Sums of squares for the gap of a 6-state chain with a matrix-product ground state

On an infinite chain with the states |0⟩, |1⟩, |2⟩, |3⟩, |4⟩, |5⟩, Ω has amplitudes ⋯A(s₁)A(s₂)⋯, where
A(0) = [[0,0,0], [0,0,0], [2,0,0]]
A(1) = [[0,0,1], [0,0,0], [0,0,0]]
A(2) = [[1,0,0], [0,−2,0], [0,0,1]]
A(3) = [[0,2,0], [0,0,−1], [0,0,0]]
A(4) = [[0,0,0], [2,0,0], [0,−1,0]]
A(5) = [[0,0,0], [1,0,0], [0,1,0]]
In H = Σhᵢ, each h projects 2 adjacent sites on the kernel of their density matrix in Ω. Bound the bulk gap Δ.

All bounds are rounded outwards (lower ones down, upper ones up). The percentage width comes from the printed bounds, as does the percentage after “at least”, which is rounded down.

The entries of A(s₁)A(s₂) give the 2-site states that occur in Ω:
(1,1): 2|10⟩ + |22⟩ + 4|34⟩ + 2|35⟩
(1,2): −|14⟩ + |15⟩ + 2|23⟩ − 4|32⟩
(1,3): |12⟩ + |21⟩ − 2|33⟩
(2,1): −4|24⟩ − 2|25⟩ − 2|30⟩ + 2|42⟩ + |52⟩
(2,2): 4|22⟩ + |34⟩ − |35⟩ + 4|43⟩ + 2|53⟩
(2,3): 2|23⟩ − |32⟩ + 2|41⟩ + |51⟩
(3,1): 2|02⟩ + 2|20⟩ − 2|44⟩ − |45⟩ + 2|54⟩ + |55⟩
(3,2): 4|03⟩ − |24⟩ + |25⟩ + 2|42⟩ − 2|52⟩
(3,3): 2|01⟩ + |22⟩ + |43⟩ − |53⟩
They span 9 of 36 dimensions. Products of length 2 span all 3×3 matrices and 3 sites have exactly 9 zero-energy states. So on any longer stretch those differ only by their end indices, and Ω is the infinite chain's only one. The range of h, split into the parts P that it does not mix, is the orthogonal complement, spanned by these vectors:
P₁: |00⟩; |04⟩; |05⟩; |11⟩; |13⟩; |31⟩; |40⟩; |50⟩
P₂: |01⟩ − |10⟩ + |34⟩ − |35⟩ − |43⟩ + |53⟩; |10⟩ − 2|22⟩ + 2|43⟩; 3|10⟩ − |34⟩ − |35⟩; 2|01⟩ + |10⟩ − |34⟩ + |35⟩ − |43⟩ + 3|53⟩
P₃: |02⟩ − |20⟩; |02⟩ + |44⟩; |02⟩ − |54⟩; |45⟩ + |55⟩; |02⟩ + |45⟩ − |55⟩
P₄: |24⟩ − |25⟩ + |42⟩; |03⟩ + |30⟩ + 2|52⟩; |03⟩ − 2|25⟩ + |30⟩ − |42⟩; |03⟩ + |24⟩ − |25⟩ − 2|30⟩ − |42⟩
P₅: |12⟩ − |21⟩; |12⟩ + |21⟩ + |33⟩
P₆: |14⟩ + |15⟩; |14⟩ − |15⟩ + |23⟩ − |41⟩; |14⟩ − |15⟩ − |23⟩ − |32⟩ + |51⟩; |41⟩ − 2|51⟩

The transfer map E(X) = ΣA(s)XA(s)ᵀ is [[1,4,1], [5,4,1], [4,2,1]] on X₁₁,X₂₂,X₃₃, [[−2,−2], [−1,−2]] on X₁₂,X₂₃ (likewise transposed) and 1 on X₁₃ (likewise transposed). From (x − 1)²(x − 8)(x² + 4x + 2)²(x² + 2x − 1) = 0 its top eigenvalue is λ = 8, with left eigenvector L = diag(13, 15, 4) and right R = diag(2, 3, 2). The next in modulus is −3.41, so the correlation length is 1.17.

One site has density matrix [[16,0,0,0,0,0], [0,13,0,0,0,0], [0,0,107,0,0,0], [0,0,0,93,0,0], [0,0,0,0,66,24], [0,0,0,0,24,21]]/316. A single mode Σₓe^(ikx)(Oₓ − ⟨O⟩)Ω is orthogonal to Ω, so Δ is at most its energy f/S, where f and S are the Fourier sums over all x of ⟨O₀†HOₓ⟩ and of the connected Cₓ = ⟨O₀†Oₓ⟩. Cₓ and S come from unrounded values. The 9 best distinct bounds from the |s⟩⟨t|, with k the best multiple of π/2 or π/3 for each O:
O | ⟨O⟩ | C₀, C₁, C₂ | f | k | S | Δ ≤
|2⟩⟨3| | 0 | 93/316, −93/1264, 151/5056 | 0.361 − 0.0540 cos k | π | 0.545 | 0.762
|2⟩⟨4| | 0 | 33/158, −33/632, 1/32 | 0.2164 − 0.03564 cos k | π | 0.4248 | 0.594
|3⟩⟨2| | 0 | 107/316, −93/1264, 151/5056 | 0.257 + 0.0258 cos k | π | 0.590 | 0.392
|3⟩⟨3| | 93/316 | 0.208, −0.0660, 0.0201 | 0.2279 − 0.04367 cos k | π | 0.3973 | 0.684
|3⟩⟨4| | 0 | 33/158, 45/1264, 45/10112 | 0.186 − 0.00492 cos k | 0 | 321/1106 | 0.624
|3⟩⟨5| | 0 | 21/316, −45/2528, −45/20224 | 0.0588 − 0.0216 cos k | 2π/3 | 0.0860 | 0.810
|4⟩⟨0| | 0 | 4/79, 0, 1/316 | 0.05845 + 0.003876 cos k | π | 84/1343 | 0.873
|4⟩⟨2| | 0 | 107/316, −33/632, 1/32 | 0.40118 + 0.00029584 cos k | π | 0.55454 | 0.723
|4⟩⟨4| | 33/158 | 0.165, −0.0373, 0.0118 | 0.20805 − 0.025942 cos k | π | 0.27343 | 0.856
Optimizing a plane wave of one tensor B that replaces the A's on 1, 2 sites (45, 270 parameters, 0.3 s) gives Δ ≤ 0.0970, 0.0888 at k = π.

Lower bounds. Let εₘ be the least nonzero level of m consecutive terms with open ends. Terms more than 1 apart commute, so their products are ≥ 0, and ‖h‖ ≤ 1. Squaring the block and adding its translates, as Knabe did, then gives Δ ≥ (mεₘ − 1)/(m − 1), which no length below makes positive. More flexibly, a semidefinite program makes Σᵢⱼhᵢhⱼ/(m − |i − j|) − γΣhᵢ/m + Y⊗1 − 1⊗Y ≥ 0 on the block, where Y acts on the excited states of m − 1 terms, within each class of strings that they connect. Over all translates Y cancels and only distant products are missing, so H² ≥ γH and Δ ≥ γ.
m | largest matrix | εₘ ≥ | unknowns in Y | γ | seconds
2 | 36 | 0.1544 | 56 | fails (≈ −0.23) | 0.1
3 | 184 | 0.1231 | 2525 | 0.0762 | 9.8

What mattered at m = 3. Each version of that inequality is limited by a worst block state (uncertified), whose products at distance 0, 1, … add up to about the best γ, in units of its energy. With Y = 0 it has 37, 52, 11% of its energy on successive terms, whereas Y forces equal shares.
version | % of its energy in the leading parts of h | products by distance | γ
Y = 0 | P₆: 32, P₅: 27, P₁: 24, P₂: 15, the rest: 2 | 1.000, −1.327, 0.044 | none
no products beyond distance 1 | P₆: 37, P₂: 20, P₁: 19, P₅: 18, the rest: 6 | 1.000, −1.051 | none
full | P₆: 38, P₅: 22, P₁: 19, P₂: 16, the rest: 5 | 1.0000, −0.9789, 0.0552 | 0.0762
The best trial state puts 18, 16, <1, 5, 22, 39% of its energy in P₁, P₂, P₃, P₄, P₅, P₆.

So 0.0762 ≤ Δ ≤ 0.0888, a width of 14% of the upper bound. The level ε₃ exceeds Δ by at least 38%. A ring of 5 sites has gap 0.135 (uncertified), but these bounds are for the infinite chain.